Grand potential of free fermions on the sodalite net with two types of bond at T = 1

The infinite sodalite net has sites A to F in each cell (r₁,r₂,r₃). With a bare letter meaning cell 0, the bonds of type 1 are the translates of A–C, A–D(1,0,0), B–C(0,1,0), B–D, C–E, C–F(1,0,0), D–E(0,1,0) and D–F; those of type 2 are the translates of A–B, A–E(0,0,−1), B–F(0,0,−1) and E–F. Spinless fermions hop with the one-particle matrix h, whose elements are −2 on type 1 and −1 on type 2, with site energies 0 on A, B, E, F and 2 on C, D measured from the chemical potential. With Boltzmann's constant 1, bound W = 1/3 − T ln 2 − Ω, where Ω is the grand potential per site.

Bounds are rounded outwards (lower ones down, upper ones up), and the gaps between them come from the printed numbers.

Over h's eigenvalues ε, Ω = ⟨ε⟩/2 − T⟨ln 2cosh(ε/2T)⟩. So W is the mean of g(x) = ln cosh((1/2)√x) over the spectrum of x = h². As a sum of T ln(1 + x/ν²) over Matsubara frequencies ν, g has derivatives of alternating sign. The absolute entries of h map the site weights (2, 2, 3, 3, 2, 2) to (16, 16, 22, 22, 16, 16), at most 8 times as much, so x ≤ 64.

Summing the squares in a row of hᵏ gives the diagonal of h²ᵏ.
At A, B, E and F, h²: 2×2² + 2×1² = 10; h⁴: 10² + 8² + 6×4² + 5×2² = 280; h⁶: 2×60² + 2×20² + 4×16² + 12×8² + 14×4² = 10016.
At C and D, h²: 5×2² = 20; h⁴: 20² + 2×8² + 4×4² + 8×2² = 624; h⁶: 72² + 4×60² + 2×32² + 4×16² + 4×8² + 20×4² = 23232.

For k = 0, 1, …, the moments mₖ = ⟨xᵏ⟩ begin 1, 40/3, 1184/3, 43264/3, 585216, 75991040/3, 3437275136/3, 160577241088/3. The means of (64 − x)xᵏ begin 152/3, 1376/3, 32512/3, 1013248/3, 36370432/3, 475383808.

A Gauss, Radau or Lobatto rule replaces the spectrum by a few weighted nodes with the same moments up to order K, fixing none, one or both ends of x's range as nodes. The others are the roots of a polynomial that is orthogonal under the weight which vanishes at those ends. The rule integrates a Hermite interpolant of g, whose remainder has one sign, so rules with a node at 0 give lower bounds and the others upper bounds.
K = 1: Lobatto gives (19/24) g(0) + (5/24) g(64), so W ≥ 0.688.
   Gauss gives g(40/3), so W ≤ 1.159.
K = 2: Radau gives (61/111) g(0) + (50/111) g(148/5), so W ≥ 0.915.
   Radau gives (722/783) g(172/19) + (61/783) g(64) ≈ 0.7925 + 0.2576, so W ≤ 1.051.
K = 3: Lobatto gives 0.4884 g(0) + 0.4808 g(1016/43) + (107/3472) g(64) ≈ 0 + 0.8390 + 0.1019, so W ≥ 0.940.
   Gauss, from the roots of 61x² − 2576x + 10272, gives 0.7336 g(4.458) + 0.2664 g(37.77) ≈ 0.350 + 0.635, so W ≤ 0.985.
K = 4: Radau, from the roots of 321x² − 18556x + 202064, gives 0.40254 g(0) + 0.4358492 g(14.55333) + 0.16161 g(43.25) ≈ 0 + 0.5388 + 0.4196, so W ≥ 0.958.
   Radau, from the roots of 2977x² − 106716x + 329296, gives 0.6737 g(3.410) + 0.312044 g(32.4367) + 0.014287 g(64) ≈ 0.2538 + 0.6734 + 0.0472, so W ≤ 0.975.
K = 5: Lobatto, from the roots of 20581x² − 1043884x + 9509520, gives 0.3714 g(0) + 0.417432 g(11.9032) + 0.2044038 g(38.81756) + 0.0067202 g(64) ≈ 0 + 0.443794 + 0.495476 + 0.022225, so W ≥ 0.9614.
   Gauss, from the roots of 15251x³ − 1088500x² + 18337008x − 34838528, gives 0.5781 g(2.171) + 0.31554 g(22.555) + 0.10636 g(46.646) ≈ 0.1445 + 0.5333 + 0.2896, so W ≤ 0.9674.
K = 6: Radau, from the roots of 272176x³ − 23451581x² + 559965324x − 3155874832, gives 0.3232 g(0) + 0.37162 g(8.1609) + 0.23249 g(28.986) + 0.0726642 g(49.0161) ≈ 0 + 0.29398 + 0.46576 + 0.20407, so W ≥ 0.9638.
   Radau, from the roots of 5298376x³ − 340822403x² + 5032141332x − 7973535472, gives 0.54273 g(1.7972) + 0.31345 g(19.429) + 0.1405 g(43.10) + 0.003323 g(64) ≈ 0.1138 + 0.4773 + 0.3640 + 0.0110, so W ≤ 0.9661.

Gaps are relative to the last row's midpoint, W ≈ 0.965, and some odd K are skipped.
K | W ≥ | W ≤ | gap/W
6 | 0.9638 | 0.9661 | 0.24%
7 | 0.96430 | 0.96522 | 0.095%
8 | 0.96464 | 0.96502 | 0.039%
10 | 0.964773 | 0.964835 | 0.0064%
12 | 0.964793 | 0.964804 | 0.0011%
14 | 0.9647969 | 0.9647988 | 0.00020%
These rules and 14 exact moments took 0.9 s. The high-temperature series begins 5/3 − 37/18 + 676/135 − 2159/140 ≈ −10.80, with growing terms. At K = 8, knowing only x ≤ 128 gives W ≤ 0.96513, and having no ceiling W ≤ 0.96522, which multiply the gap by 1.3 and 1.5.

Now reverse the hopping's sign on the D–E(0,1,0) bonds.
At A and F, h²: 2×2² + 2×1² = 10; h⁴: 10² + 8² + 6×4² + 5×2² = 280; h⁶: 2×60² + 2×20² + 2×16² + 8×8² + 14×4² = 9248.
At B and E, h²: 2×2² + 2×1² = 10; h⁴: 10² + 6×4² + 5×2² = 216; h⁶: 2×44² + 2×20² + 3×16² + 8×8² + 14×4² = 6176.
At C and D, h²: 5×2² = 20; h⁴: 20² + 8² + 4×4² + 8×2² = 560; h⁶: 72² + 2×60² + 2×44² + 32² + 2×16² + 2×8² + 20×4² = 18240.
The moments become 1, 40/3, 352, 33664/3, 1183232/3, 14648320, …, first differing at m₂. With the same K for both models, it takes K = 4 to prove that this lowers Ω, by W ≥ 0.987 against the old bound, W ≤ 0.975.